A particle in a polyomino of 20 squares

A B C D E ·
· F G H I J
K L M N O ·
P Q R S T ·

A to T are unit squares. Bound the lowest eigenvalue λ of the continuum −∇² in the lettered region, with ψ = 0 on its walls. How is the kinetic energy shared between the directions?

Bounds, including the ranges in percent, are rounded outwards (lower ones down, upper ones up). Gaps and those ranges come from the printed bounds.

Enlarging the region lowers λ, so the enclosing 6×4 box gives λ ≥ π²(1/36 + 1/16) ≥ 0.8910. Rounding it into a disc of the same area 20 also lowers it (Faber–Krahn), so λ ≥ 2.4048²π/20 ≥ 0.9084. Along a wall-to-wall chord of length ℓ, the kinetic energy is at least π²/ℓ² per unit probability. Summed over the axis-parallel chords through a point, 1/ℓ² is 1/25 + 1/16 = 41/400 in B, C, D, E, F, G, H, I, L, M, N, O, Q, R, S and T; 1/25 + 1/4 = 29/100 in K and P; 1/25 + 1 = 26/25 in A and J. So λ ≥ 41π²/400 ≥ 1.011.

The inscribed 4×4 rectangle BCDEFGHILMNOQRST gives λ ≤ π²/8 ≤ 1.234. A better trial state mixes the normalized ground states of three rectangles, each extended by zero: u₁ on BCDEFGHILMNOQRST (4×4, level 1.234), u₂ on KLMNOPQRST (5×2, level 2.863) and u₃ on FGHIJ (5×1, level 10.27). Where they overlap, (∫uᵢuⱼ, ∫∇uᵢ·∇uⱼ) is (0.558, 0.565) for u₁u₂; (0.538, 0.546) for u₁u₃. These are rounded to the safe side, and ψ = 50u₁ + 4u₂ + u₃ has ∫ψ² ≥ 2794 and ∫|∇ψ|² ≤ 3421.678, so λ ≤ 1.225.

Hersch's method gives each shared edge its own number p, and adds p∫ψ² over that edge to the energy on one side and −p∫ψ² on the other, which changes nothing in total. Each square then separates into intervals with these Robin coefficients at their ends (∞ at walls), and λ is at least the lowest square's level. The table gives each interval's two coefficients and its ground state, with rounded constants and coordinates measured within the square, and adds up the exact levels, each rounded down.

square | x ends: ground state | y ends: ground state | level ≥
A | (∞, −2.97): sinh(2.95x) | (∞, ∞): sin(πy) | −8.726 + 9.869 = 1.143
B | (2.97, −0.71): sin(0.293x + 0.098) | (−0.62, ∞): sin(1.03(1−y)) | 0.086 + 1.057 = 1.143
C | (0.71, 0.01): cos(0.763x − 0.75) | (−0.81, ∞): sin(0.741(1−y)) | 0.581 + 0.548 = 1.129
D | (−0.01, 0.62): cos(0.706x + 0.014) | (−0.78, ∞): sin(0.795(1−y)) | 0.498 + 0.631 = 1.129
E | (−0.62, ∞): sin(1.03(1−x)) | (−0.97, ∞): sin(0.299(1−y)) | 1.057 + 0.089 = 1.146
F | (∞, −0.61): sin(1.04x) | (−0.35, 0.62): sin(0.220(1−y) + 0.34) | 1.082 + 0.048 = 1.130
G | (0.61, 0.03): cos(0.734x − 0.69) | (−0.03, 0.81): cos(0.771y + 0.039) | 0.538 + 0.594 = 1.132
H | (−0.03, 0.68): cos(0.717x + 0.042) | (0, 0.78): cos(0.783y) | 0.514 + 0.613 = 1.127
I | (−0.68, 2.97): sin(0.391(1−x) + 0.13) | (0.22, 0.97): cos(0.992y − 0.22) | 0.152 + 0.984 = 1.136
J | (−2.97, ∞): sinh(2.95(1−x)) | (∞, ∞): sin(πy) | −8.726 + 9.869 = 1.143
K | (∞, −1.7): sinh(1.55x) | (0.62, ∞): sin(1.89(1−y)) | −2.418 + 3.564 = 1.146
L | (1.7, −0.51): sin(0.480x + 0.28) | (0.64, 0.35): cos(0.948y − 0.59) | 0.230 + 0.898 = 1.128
M | (0.51, 0.06): cos(0.708x − 0.62) | (0.75, 0.03): cos(0.794y − 0.76) | 0.501 + 0.631 = 1.132
N | (−0.06, 0.72): cos(0.709x + 0.084) | (0.8, 0): cos(0.791(1−y)) | 0.502 + 0.625 = 1.127
O | (−0.72, ∞): sin(0.891(1−x)) | (0.8, −0.22): cos(0.581y − 0.94) | 0.794 + 0.337 = 1.131
P | (∞, −0.97): sin(0.299x) | (∞, −0.62): sin(1.03y) | 0.089 + 1.057 = 1.146
Q | (0.97, −0.41): sin(0.370x + 0.36) | (∞, −0.64): sin(1.00y) | 0.136 + 1.005 = 1.141
R | (0.41, 0.06): cos(0.653x − 0.56) | (∞, −0.75): sin(0.845y) | 0.425 + 0.713 = 1.138
S | (−0.06, 0.8): cos(0.742x + 0.081) | (∞, −0.8): sin(0.759y) | 0.550 + 0.576 = 1.126
T | (−0.8, ∞): sin(0.759(1−x)) | (∞, −0.8): sin(0.759y) | 0.576 + 0.576 = 1.152

Hence λ ≥ 1.126, set by S. Subdividing tightens this. Each row below uses the optimal p on its grid for the lower bound, and Rayleigh–Ritz with piecewise biquadratic functions for the upper one. Graded parts grow as 1:3:5:… from both ends.

parts per side | numbers p | functions | lower | upper | gap/upper | time
1 | 29 | 59 | 1.131 | 1.165 | 2.9% | 8 ms
2 equal | 138 | 277 | 1.142 | 1.161 | 1.6% | 30 ms
4 equal | 596 | 1193 | 1.1503 | 1.1588 | 0.73% | 60 ms
8 equal | 2472 | 4945 | 1.1544 | 1.1582 | 0.33% | 0.3 s
8 graded | 2472 | 4945 | 1.1560 | 1.1579 | 0.16% | 0.3 s
16 graded | 10064 | 20129 | 1.15726 | 1.15780 | 0.047% | 1.6 s

The certificate's 1.126 closes 78% of the gap between the chords' 1.011 and the upper bound 1.15780.

Let T be the ground state's kinetic energy along the x axis. Multiplying that term by t is the same as dividing lengths along the axis by √t, and the new level is at most 1.15780 + (t − 1)T.

t | lower | upper | hence
0.25 | 0.76091 | 0.76111 | T ≤ 0.530
0.64 | 0.97125 | 0.97181 | T ≤ 0.519
0.81 | 1.0597 | 1.0605 | T ≤ 0.517
1.21 | 1.2625 | 1.2637 | T ≥ 0.498
1.44 | 1.3765 | 1.3779 | T ≥ 0.497
4 | 2.5719 | 2.5757 | T ≥ 0.471

With 1.15726 ≤ λ ≤ 1.15780, T is 43% to 45% of λ along x (the best trial state has 43.9%).